Bounding H² instead of H: six Pauli strings on three qubits

Each site has a spin ½ with Pauli matrices X, Y, Z, and a string is a product of these. Enclose the lowest eigenvalue E₀ of
  (a) H = 4X₃ − 3Z₁Z₃ − X₂Z₃ − Z₂Z₃ + 3Y₁X₂Z₃ + Z₁Z₂Y₃
  (b) H = −3X₃ + 2Z₁Z₃ − X₂Z₃ + Z₂Z₃ − 3Y₁X₂Z₃ + Z₁Z₂Y₃
  (c) H = 3X₃ − Z₁Z₃ − X₂Z₃ − 2Z₂Z₃ + 2Y₁X₂Z₃ + 2Z₁Z₂Y₃
  (d) H = 3X₃ + 3Z₁Z₃ − X₂Z₃ + Z₂Z₃ + 3Y₁X₂Z₃ − 3Z₁Z₂Y₃

Bounds are rounded outwards (lower ones down, upper ones up). Percentages come from the rounded numbers as printed.

(a) A sum Σ aP of mutually anticommuting strings squares to Σ a², so it is at least −√(Σ a²). Splitting the terms into such groups,
  4X₃ − 3Z₁Z₃ + 3Y₁X₂Z₃ + Z₁Z₂Y₃ ≥ −√(16 + 9 + 9 + 1) = −√35
  −X₂Z₃ − Z₂Z₃ ≥ −√(1 + 1) = −√2
and E₀ ≥ −√2 − √35 ≥ −7.3303.

In H², only commuting pairs leave cross terms:
  2(−3Z₁Z₃)(−X₂Z₃) = 6Z₁X₂
  2(−3Z₁Z₃)(−Z₂Z₃) = 6Z₁Z₂
  2(−X₂Z₃)(3Y₁X₂Z₃) = −6Y₁
  2(−X₂Z₃)(Z₁Z₂Y₃) = 2Z₁Y₂X₃
So H² = 37 + 6Z₁X₂ + 6Z₁Z₂ − 6Y₁ + 2Z₁Y₂X₃.

Grouping again,
  −6Y₁ + 6Z₁X₂ + 6Z₁Z₂ + 2Z₁Y₂X₃ ≤ √(36 + 36 + 36 + 4) = 4√7
Thus H² ≤ 37 + 4√7 and E₀ ≥ −6.8981.

For an upper bound, take the state (unnormalized, with Z = 1 on ↑):
  7|↑↑↑⟩ + (−3 − i)|↑↑↓⟩ + (3 − i)|↑↓↑⟩ + i|↑↓↓⟩ − 2i|↓↑↑⟩ + (−1 + 2i)|↓↑↓⟩ − i|↓↓↑⟩ + (2 − 3i)|↓↓↓⟩ on sites 1, 2 and 3, with ⟨X₃⟩ = −46/93, ⟨Z₁Z₃⟩ = 61/93, ⟨X₂Z₃⟩ = 64/93, ⟨Z₂Z₃⟩ = 41/93, ⟨Y₁X₂Z₃⟩ = −50/93, ⟨Z₁Z₂Y₃⟩ = −4/31
This gives ⟨H⟩ = 4·(−46/93) − 3·(61/93) − 64/93 − 41/93 + 3·(−50/93) − 4/31 = −634/93 ≤ −6.8172.

Hence −6.8981 ≤ E₀ ≤ −6.8172, a gap of 1.2% of the trial energy's depth below the spectrum's mean (at 0). Numerically (uncertified) E₀ ≈ −6.8980, so the upper bound has over 99% of the slack.

(b) Grouping the terms,
  −3X₃ + 2Z₁Z₃ − 3Y₁X₂Z₃ + Z₁Z₂Y₃ ≥ −√(9 + 4 + 9 + 1) = −√23
  −X₂Z₃ + Z₂Z₃ ≥ −√(1 + 1) = −√2
and E₀ ≥ −√2 − √23 ≥ −6.2101.

The cross terms are
  2(2Z₁Z₃)(−X₂Z₃) = −4Z₁X₂
  2(2Z₁Z₃)(Z₂Z₃) = 4Z₁Z₂
  2(−X₂Z₃)(−3Y₁X₂Z₃) = 6Y₁
  2(−X₂Z₃)(Z₁Z₂Y₃) = 2Z₁Y₂X₃
So H² = 25 − 4Z₁X₂ + 4Z₁Z₂ + 6Y₁ + 2Z₁Y₂X₃.

Grouping again,
  6Y₁ − 4Z₁X₂ + 4Z₁Z₂ + 2Z₁Y₂X₃ ≤ √(36 + 16 + 16 + 4) = 6√2
Thus H² ≤ 25 + 6√2 and E₀ ≥ −5.7867.

For an upper bound, take the state:
  (1 + 3i)|↑↑↑⟩ + (2 + i)|↑↑↓⟩ + 3i|↑↓↑⟩ + (−1 + i)|↑↓↓⟩ − 4|↓↑↑⟩ − |↓↑↓⟩ − 7|↓↓↑⟩ − 2|↓↓↓⟩ on sites 1, 2 and 3, with ⟨X₃⟩ = 13/24, ⟨Z₁Z₃⟩ = −1/2, ⟨X₂Z₃⟩ = 3/4, ⟨Z₂Z₃⟩ = −1/3, ⟨Y₁X₂Z₃⟩ = 5/8, ⟨Z₁Z₂Y₃⟩ = −1/6
This gives ⟨H⟩ = −3·(13/24) + 2·(−1/2) − 3/4 − 1/3 − 3·(5/8) − 1/6 = −23/4 = −5.75.

Hence −5.7867 ≤ E₀ ≤ −5.75, a gap of 0.64% of the trial energy's depth below the spectrum's mean (at 0). Numerically E₀ ≈ −5.7866, so the upper bound has over 99% of the slack.

(c) Grouping the terms,
  3X₃ − Z₁Z₃ + 2Y₁X₂Z₃ + 2Z₁Z₂Y₃ ≥ −√(9 + 1 + 4 + 4) = −3√2
  −X₂Z₃ − 2Z₂Z₃ ≥ −√(1 + 4) = −√5
and E₀ ≥ −3√2 − √5 ≥ −6.4788.

The cross terms are
  2(−Z₁Z₃)(−X₂Z₃) = 2Z₁X₂
  2(−Z₁Z₃)(−2Z₂Z₃) = 4Z₁Z₂
  2(−X₂Z₃)(2Y₁X₂Z₃) = −4Y₁
  2(−X₂Z₃)(2Z₁Z₂Y₃) = 4Z₁Y₂X₃
So H² = 23 + 2Z₁X₂ + 4Z₁Z₂ − 4Y₁ + 4Z₁Y₂X₃.

Grouping again,
  −4Y₁ + 2Z₁X₂ + 4Z₁Z₂ + 4Z₁Y₂X₃ ≤ √(16 + 4 + 16 + 16) = 2√13
Thus H² ≤ 23 + 2√13 and E₀ ≥ −5.4965.

For an upper bound, take the state:
  6|↑↑↑⟩ + (−2 − 2i)|↑↑↓⟩ + (2 − i)|↑↓↑⟩ + 2i|↑↓↓⟩ − 2i|↓↑↑⟩ + i|↓↑↓⟩ − 2i|↓↓↑⟩ on sites 1, 2 and 3, with ⟨X₃⟩ = ⟨Y₁X₂Z₃⟩ = ⟨Z₁Z₂Y₃⟩ = −16/31, ⟨Z₁Z₃⟩ = 11/31, ⟨X₂Z₃⟩ = 20/31, ⟨Z₂Z₃⟩ = 13/31
This gives ⟨H⟩ = 3·(−16/31) − 11/31 − 20/31 − 2·(13/31) + 2·(−16/31) + 2·(−16/31) = −169/31 ≤ −5.4516.

Hence −5.4965 ≤ E₀ ≤ −5.4516, a gap of 0.82% of the trial energy's depth below the spectrum's mean (at 0). Numerically E₀ ≈ −5.49646, so the upper bound has over 99% of the slack.

(d) Grouping the terms,
  3X₃ + 3Z₁Z₃ + 3Y₁X₂Z₃ − 3Z₁Z₂Y₃ ≥ −√(9 + 9 + 9 + 9) = −6
  −X₂Z₃ + Z₂Z₃ ≥ −√(1 + 1) = −√2
and E₀ ≥ −6 − √2 ≥ −7.4143.

The cross terms are
  2(3Z₁Z₃)(−X₂Z₃) = −6Z₁X₂
  2(3Z₁Z₃)(Z₂Z₃) = 6Z₁Z₂
  2(−X₂Z₃)(3Y₁X₂Z₃) = −6Y₁
  2(−X₂Z₃)(−3Z₁Z₂Y₃) = −6Z₁Y₂X₃
So H² = 38 − 6Z₁X₂ + 6Z₁Z₂ − 6Y₁ − 6Z₁Y₂X₃.

Grouping again,
  −6Y₁ − 6Z₁X₂ + 6Z₁Z₂ − 6Z₁Y₂X₃ ≤ √(36 + 36 + 36 + 36) = 12
Thus H² ≤ 50 and E₀ ≥ −5√2 ≥ −7.0711.

For an upper bound, take the state:
  2i|↑↑↑⟩ + i|↑↑↓⟩ + 2i|↑↓↑⟩ − i|↑↓↓⟩ + (4 + i)|↓↑↑⟩ − 2i|↓↑↓⟩ + 7|↓↓↑⟩ + (−2 + 2i)|↓↓↓⟩ on sites 1, 2 and 3, with ⟨X₃⟩ = −4/11, ⟨Z₁Z₃⟩ = ⟨Y₁X₂Z₃⟩ = −6/11, ⟨X₂Z₃⟩ = 37/44, ⟨Z₂Z₃⟩ = −7/22, ⟨Z₁Z₂Y₃⟩ = 1/2
This gives ⟨H⟩ = 3·(−4/11) + 3·(−6/11) − 37/44 − 7/22 + 3·(−6/11) − 3·(1/2) = −309/44 ≤ −7.0227.

Hence −7.0711 ≤ E₀ ≤ −7.0227, a gap of 0.69% of the trial energy's depth below the spectrum's mean (at 0). Numerically E₀ ≈ −7.07107, so the upper bound has all of the slack, but for rounding.